Five particles on a line with contact forces, of masses 1, 1, 1, 1 and 1

In the 1D continuum (ħ = 1), five particles with masses 1, 1, 1, 1 and 1 have
H = p₁²/2 + p₂²/2 + p₃²/2 + p₄²/2 + p₅²/2 − δ(x₁₂) − δ(x₁₃) − 3δ(x₁₄) − 2δ(x₁₅) − δ(x₂₃) − 3δ(x₂₄) − 2δ(x₂₅) − 3δ(x₃₄) − 2δ(x₃₅) − δ(x₄₅).
E is the bottom of the spectrum at zero total momentum, with no exchange symmetry imposed. Here xᵢⱼ = xᵢ − xⱼ.

Final and intermediate bounds are rounded outwards (lower ones down, upper ones up). Percentage gaps come from the printed bounds.

1. Pairs. If the momentum k is conjugate to a separation x, the lowest level of ak² − gδ(x) is −g²/(4a). A sum of such terms is at least the sum of their minima, and repulsions can be dropped. If each particle splits its kinetic energy equally among its pairs, they get a = 1/4, 1/4, 1/4, 1/4, 1/4, 1/4, 1/4, 1/4, 1/4, 1/4, and E ≥ −(4/(1/4) + 3·9/(1/4) + 3·4/(1/4))/4 = −43.

2. Local energy. The kinks of ψ = exp(−(1/2)(|x₁₂| + |x₁₃| + 3|x₁₄| + 2|x₁₅| + |x₂₃| + 3|x₂₄| + 2|x₂₅| + 3|x₃₄| + 2|x₃₅| + |x₄₅|)) cancel every δ. With the particles in a given order, ψ decays along each gap at a rate that sums the coefficients across it. Let Q = Σ (change of rate at a particle)²/(its mass). With rates in units of 1/2, Hψ/ψ = −(1/8)Q. Up to symmetry the orders are
12345: rates 7, 12, 15, 7; Q = 7² + 5² + 3² + 8² + 7² = 196
12354: rates 7, 12, 15, 10; Q = 7² + 5² + 3² + 5² + 10² = 208
12435: rates 7, 12, 10, 7; Q = 7² + 5² + 2² + 3² + 7² = 136
12453: rates 7, 12, 10, 7; Q = 7² + 5² + 2² + 3² + 7² = 136
12534: rates 7, 12, 11, 10; Q = 7² + 5² + 1² + 1² + 10² = 176
12543: rates 7, 12, 11, 7; Q = 7² + 5² + 1² + 4² + 7² = 140
14235: rates 7, 11, 10, 7; Q = 7² + 4² + 1² + 3² + 7² = 124
14253: rates 7, 11, 10, 7; Q = 7² + 4² + 1² + 3² + 7² = 124
15234: rates 7, 10, 11, 10; Q = 7² + 3² + 1² + 1² + 10² = 160
41235: rates 10, 11, 10, 7; Q = 10² + 1² + 1² + 3² + 7² = 160
By Barta's inequality the worst order, 12354, gives E ≥ −(1/8)·208 = −26.

3. The same ψ as a trial state. An order's weight is its relative multiplicity (1 unless marked) over the product of its rates:
Σ weights = 1/8820 + 1/12600 + 1/5880 + 1/5880 + 1/9240 + 1/6468 + 1/5390 + 1/5390 + 1/7700 + 1/7700 ≤ 0.0014266,
Σ weights·Q = 196/8820 + 208/12600 + 136/5880 + 136/5880 + 176/9240 + 140/6468 + 124/5390 + 124/5390 + 160/7700 + 160/7700 ≥ 0.21325,
so E ≤ −(1/8)·0.21325/0.0014266 ≤ −18.68.

Result: −26 ≤ E ≤ −18.68. Relative to the trial state's total binding, 18.68, the gaps are 130% (equal shares) and 39.2% (local energy). Orders equivalent to 12354 hold 5.6% of ψ², and those equivalent to 14235, with the joint largest weight, hold 13.0%.

The same argument bounds each pair of fragments. Their largest Q add up to one of these values, each shown for one split:
2345 and 1: 6² + 4² + 3² + 7² = 110
1235 and 4: 4² + 2² + 6² = 56
1234 and 5: 5² + 3² + 1² + 9² = 116
345 and 12: 5² + 1² + 4² + 1² + 1² = 44
234 and 15: 4² + 2² + 6² + 2² + 2² = 64
123 and 45: 2² + 2² + 1² + 1² = 10
So the break-up threshold is at least −(1/8)·116 = −14.5, and the cluster is bound by at least 4.18.

Second case. Five particles with masses 1, 1, 1, 1 and 1 have
H = p₁²/2 + p₂²/2 + p₃²/2 + p₄²/2 + p₅²/2 − δ(x₁₂) − δ(x₁₃) − 2δ(x₁₄) − δ(x₂₃) − 2δ(x₂₄) − 2δ(x₃₄) − 3δ(x₄₅).

1. Pairs. If each particle splits its kinetic energy equally among its attractive pairs, they get a = 1/3, 1/3, 7/24, 1/3, 7/24, 7/24, 5/8, and E ≥ −(3/(1/3) + 3·4/(7/24) + 9/(5/8))/4 = −2259/140 ≥ −16.14.

2. Local energy. The kinks of ψ = exp(−(1/2)(|x₁₂| + |x₁₃| + 2|x₁₄| + |x₂₃| + 2|x₂₄| + 2|x₃₄| + 3|x₄₅|)) cancel every δ. With rates in units of 1/2, Hψ/ψ = −(1/8)Q. Up to symmetry the orders are
12345: rates 4, 6, 6, 3; Q = 4² + 2² + 3² + 3² = 38
12354: rates 4, 6, 6, 9; Q = 4² + 2² + 3² + 9² = 110
12435: rates 4, 6, 7, 3; Q = 4² + 2² + 1² + 4² + 3² = 46
12453: rates 4, 6, 7, 4; Q = 4² + 2² + 1² + 3² + 4² = 46
12534: rates 4, 6, 9, 9; Q = 4² + 2² + 3² + 9² = 110
12543: rates 4, 6, 9, 4; Q = 4² + 2² + 3² + 5² + 4² = 70
14235: rates 4, 9, 7, 3; Q = 4² + 5² + 2² + 4² + 3² = 70
14253: rates 4, 9, 7, 4; Q = 4² + 5² + 2² + 3² + 4² = 70
15234: rates 4, 7, 9, 9; Q = 4² + 3² + 2² + 9² = 110
41235: rates 9, 9, 7, 3; Q = 9² + 2² + 4² + 3² = 110
By Barta's inequality a worst order, 12354, gives E ≥ −(1/8)·110 = −13.75.

3. The same ψ as a trial state.
Σ weights = 1/432 + 1/1296 + 1/504 + 1/672 + 1/1944 + 1/864 + 1/756 + 1/1008 + 1/2268 + 1/1701 = 5/432 ≤ 0.011575,
Σ weights·Q = 38/432 + 110/1296 + 46/504 + 46/672 + 110/1944 + 70/864 + 70/756 + 70/1008 + 110/2268 + 110/1701 = 161/216 ≥ 0.74537,
so E ≤ −(1/8)·0.74537/0.011575 ≤ −8.04.

Result: −13.75 ≤ E ≤ −8.04. Relative to the trial state's total binding, 8.04, the gaps are 101% (equal shares) and 71.0% (local energy). Orders equivalent to 12354 hold 6.7% of ψ², and those equivalent to 12345, with the largest weight, hold 20.0%.

The same argument bounds each pair of fragments. Their largest Q add up to one of these values, each shown for one split:
2345 and 1: 3² + 1² + 3² + 7² = 68
1235 and 4: 2² + 2² = 8
1234 and 5: 4² + 2² + 6² = 56
345 and 12: 2² + 3² + 5² + 1² + 1² = 40
235 and 14: 1² + 1² + 2² + 2² = 10
234 and 15: 3² + 1² + 4² = 26
So the break-up threshold is at least −(1/8)·68 = −8.5, which is too low for −8.04 to prove binding.

Third case. Five particles with masses 1, 1, 1, 1 and 1 have
H = p₁²/2 + p₂²/2 + p₃²/2 + p₄²/2 + p₅²/2 − 2δ(x₁₂) − 2δ(x₁₃) − 2δ(x₁₄) − δ(x₁₅) − 2δ(x₂₃) − 2δ(x₂₄) − δ(x₂₅) − 2δ(x₃₄) − δ(x₃₅) − 3δ(x₄₅).

1. Pairs. If each particle splits its kinetic energy equally among its pairs, they get a = 1/4, 1/4, 1/4, 1/4, 1/4, 1/4, 1/4, 1/4, 1/4, 1/4, and E ≥ −(6·4/(1/4) + 3/(1/4) + 9/(1/4))/4 = −36.

2. Local energy. The kinks of ψ = exp(−(1/2)(2|x₁₂| + 2|x₁₃| + 2|x₁₄| + |x₁₅| + 2|x₂₃| + 2|x₂₄| + |x₂₅| + 2|x₃₄| + |x₃₅| + 3|x₄₅|)) cancel every δ. With rates in units of 1/2, Hψ/ψ = −(1/8)Q. Up to symmetry the orders are
12345: rates 7, 10, 9, 6; Q = 7² + 3² + 1² + 3² + 6² = 104
12354: rates 7, 10, 9, 9; Q = 7² + 3² + 1² + 9² = 140
12435: rates 7, 10, 11, 6; Q = 7² + 3² + 1² + 5² + 6² = 120
12453: rates 7, 10, 11, 7; Q = 7² + 3² + 1² + 4² + 7² = 124
12534: rates 7, 10, 12, 9; Q = 7² + 3² + 2² + 3² + 9² = 152
12543: rates 7, 10, 12, 7; Q = 7² + 3² + 2² + 5² + 7² = 136
14235: rates 7, 12, 11, 6; Q = 7² + 5² + 1² + 5² + 6² = 136
14253: rates 7, 12, 11, 7; Q = 7² + 5² + 1² + 4² + 7² = 140
15234: rates 7, 11, 12, 9; Q = 7² + 4² + 1² + 3² + 9² = 156
41235: rates 9, 12, 11, 6; Q = 9² + 3² + 1² + 5² + 6² = 152
By Barta's inequality the worst order, 15234, gives E ≥ −(1/8)·156 = −19.5.

3. The same ψ as a trial state.
Σ weights = 1/3780 + 1/5670 + 1/4620 + 1/5390 + 1/7560 + 1/5880 + 1/5544 + 1/6468 + 1/8316 + 1/7128 = 76/43659 ≤ 0.0017408,
Σ weights·Q = 104/3780 + 140/5670 + 120/4620 + 124/5390 + 152/7560 + 136/5880 + 136/5544 + 140/6468 + 156/8316 + 152/7128 ≥ 0.23067,
so E ≤ −(1/8)·0.23067/0.0017408 ≤ −16.56.

Result: −19.5 ≤ E ≤ −16.56. Relative to the trial state's total binding, 16.56, the gaps are 117% (equal shares) and 17.8% (local energy). Orders equivalent to 15234 hold 6.9% of ψ², and those equivalent to 12345, with the largest weight, hold 15.2%.

The same argument bounds each pair of fragments. Their largest Q add up to one of these values, each shown for one split:
2345 and 1: 5² + 3² + 1² + 7² = 84
1235 and 4: 5² + 1² + 1² + 5² = 52
1234 and 5: 6² + 2² + 2² + 6² = 80
345 and 12: 5² + 1² + 4² + 2² + 2² = 50
235 and 14: 3² + 3² + 2² + 2² = 26
234 and 15: 4² + 4² + 1² + 1² = 34
So the break-up threshold is at least −(1/8)·84 = −10.5, and the cluster is bound by at least 6.06.